Glauber dynamics of the Ising antiferromagnet on the sawtooth chain

Every site of the sawtooth chain (each base site has 2 base bonds and 2 slanted bonds; each tip site has 2 slanted bonds) has a spin + or −. A configuration's weight has a factor 2/3 per base bond with equal spins and 1/3 per slanted bond with equal spins. At rate 1 each site is redrawn given the rest. Bound the generator's least nonzero decay rate Δ, for all large periodic systems whose length is a multiple of 6 cells.

All bounds and ranges are rounded outwards (lower limits down, upper ones up). The percentage width comes from the printed bounds.

Dobrushin's bound. A one-site difference between two coupled copies heals at rate 1. It spreads to a neighbour no faster than its influence, the total variation by which it changes that neighbour's law. So Δ ≥ 1 − Σ influence. Throughout, outside neighbours are treated as independent, even if shared or adjacent, which only adds cases. A site's law, as one neighbour (the partner) changes, with one row for each value of its odds:
other neighbours | odds +:− without the partner | P(+) if the partner is +, − | influence
base site, base bond (largest only):
base +, slanted ++ | 2:27 | 4/85, 1/10 | 9/170
base +, slanted +− | 2:3 | 4/13, 1/2 | 5/26
base +, slanted −− | 6:1 | 4/5, 9/10 | 1/10
base −, slanted ++ | 1:6 | 1/10, 1/5 | 1/10
base −, slanted +− | 3:2 | 1/2, 9/13 | 5/26
base site, slanted bond (largest only):
base ++, slanted + | 4:27 | 4/85, 4/13 | 288/1105
base ++, slanted − | 4:3 | 4/13, 4/5 | 32/65
base +−, slanted + | 1:3 | 1/10, 1/2 | 2/5
base +−, slanted − | 3:1 | 1/2, 9/10 | 2/5
base −−, slanted + | 3:4 | 1/5, 9/13 | 32/65
tip site, slanted bond:
slanted + | 1:3 | 1/10, 1/2 | 2/5
slanted − | 3:1 | 1/2, 9/10 | 2/5
Here weighting base and tip sites 7:6 multiplies each term by the neighbour's weight over the site's, and 1 − max(2·5/26 + (12/7)·2/5, (7/3)·32/65) is about −0.15, so it fails.

Pairs. Minus the generator is a sum H of projectors hₓ = 1 − (conditional average over site x), which commute unless adjacent, so H² ≥ H + Σ{h,h′} over bonds. Also {h,h′} ≥ −c(th + h′/t) for any t > 0, with c the two sites' maximal correlation given the rest. The largest distinct values:
bond | their odds without each other | joint weights | c²
base | 2:27, 2:3 | [[4,9], [81,81]] | 405²/(13·162·85·90) = 9/884
base | 2:3, 2:3 | [[4,9], [9,9]] | 45²/(13·18·13·18) = 25/676
base | 2:3, 6:1 | [[4,1], [9,1]] | 5²/(5·10·13·2) = 1/52
base | 6:1, 6:1 | [[36,9], [9,1]] | 45²/(45·10·45·10) = 1/100
slanted | 4:27, 1:3 | [[4,36], [81,81]] | 2592²/(40·162·85·117) = 0.104
slanted | 4:3, 1:3 | [[4,36], [9,9]] | 288²/(40·18·13·45) = 64/325
slanted | 1:3, 1:3 | [[1,9], [9,9]] | 72²/(10·18·10·18) = 4/25
So c ≤ 5/26 on base bonds and 0.4438 on slanted bonds. Then weighting base and tip sites 5:4 multiplies each term by the neighbour's weight over the site's, and 1 − max(2·5/26 + (8/5)·0.4438, (5/2)·0.4438) is about −0.11, so it fails.

The coefficient of h may depend on the other sites, which h leaves alone. An exact check shows {h,h′} + ah + a′h′ ≥ 0 with these a, listed by the site's odds without its partner, for partner +, −:
base site, base bond: 2:27 → 0.0564, 0.0541; 6:1 → 0.0954, 0.1373; 3:2 → 0.1846, 0.205; 27:2 → 0.0541, 0.0564; 2:3 → 0.205, 0.1846; 1:6 → 0.1373, 0.0954
base site, slanted bond: 4:27 → 0.4377, 0.1795; 4:3 → 0.3987, 0.3987; 1:3 → 0.3984, 0.3095; 3:1 → 0.3095, 0.3984; 3:4 → 0.3987, 0.3987; 27:4 → 0.1795, 0.4377
tip site, slanted bond: 1:3 → 0.494, 0.494; 3:1 → 0.494, 0.494
Over its bonds, a site's a add up, for example, to 2·0.205 + 0.1795 + 0.3987 = 0.9882 amid base ++, slanted +− (base); 2·0.0954 + 2·0.3987 = 0.9882 amid base ++, slanted −− (base); 0.1846 + 0.1846 + 0.3095 + 0.3095 = 0.9882 amid base +−, slanted +− (base); 2·0.0954 + 2·0.3987 = 0.9882 amid base −−, slanted ++ (base); 2·0.205 + 0.3987 + 0.1795 = 0.9882 amid base −−, slanted +− (base); 2·0.494 = 0.988 amid slanted ++ (tip); 0.494 + 0.494 = 0.988 amid slanted +− (tip). The largest possible sum is 0.9882, so Δ ≥ 0.0118.

Clusters. A semidefinite program shares the products in H² among the bonds and the connected sets of k sites, so that each set's Σb{h,h′} + Σah is ≥ 0 for every boundary. Then Δ ≥ 1 − Σa, summed over the sets that contain a site.
k | shapes | boundary cases | Δ ≥ (each a constant) | Δ ≥ (each a depends on the neighbours) | unknowns in the latter | seconds
2 | 2 | 33 | fails (≈ −0.10) | 0.0120 | 28 | 0.03
3 | 4 | 163 | 0.292 | 0.303 | 122 | 0.3
4 | 5 | 448 | 0.306 | 0.309 | 230 | 5
Without the positive products of non-neighbours, k = 4 gives 0.302.

Upper bound. Δ ≤ ⟨H²⟩/⟨H⟩ for any test function. Take Σεₓuₓ, with u = 1, −1 on +, − and ε changing sign across slanted bonds only, of size 3:4 on base and tip sites. With dₓ = hₓuₓ, the ratio is 1 + 2Σ_bonds Re(ε*ε′)⟨dd′⟩/Σ_sites |ε|²⟨d²⟩. Each average lies between its extremes over all boundary conditions of a surrounding patch:
patch | ⟨d²⟩ base | ⟨d²⟩ tip | ⟨dd′⟩ base | ⟨dd′⟩ slanted | Δ ≤
7 sites (0.01 s) | 0.6669 to 0.6675 | 0.6627 to 0.6636 | 0.0841 to 0.0844 | 0.2667 to 0.267 | 0.322
10 sites (0.02 s) | 0.66718 to 0.66722 | 0.66313 to 0.66318 | 0.0842 to 0.08422 | 0.26687 to 0.26689 | 0.321
14 sites (0.03 s) | 0.667196 to 0.667197 | 0.663157 to 0.663158 | 0.084213 to 0.084214 | 0.266878 to 0.266879 | 0.321
20 sites (0.6 s) | 0.667196 to 0.667197 | 0.663157 to 0.663158 | 0.084213 to 0.084214 | 0.266878 to 0.266879 | 0.321
Per cell, the last is 1 + (18·0.084214 − 48·0.266878)/(9·0.667197 + 16·0.663158). So 0.309 ≤ Δ ≤ 0.321, a width of 3.7% of the upper bound.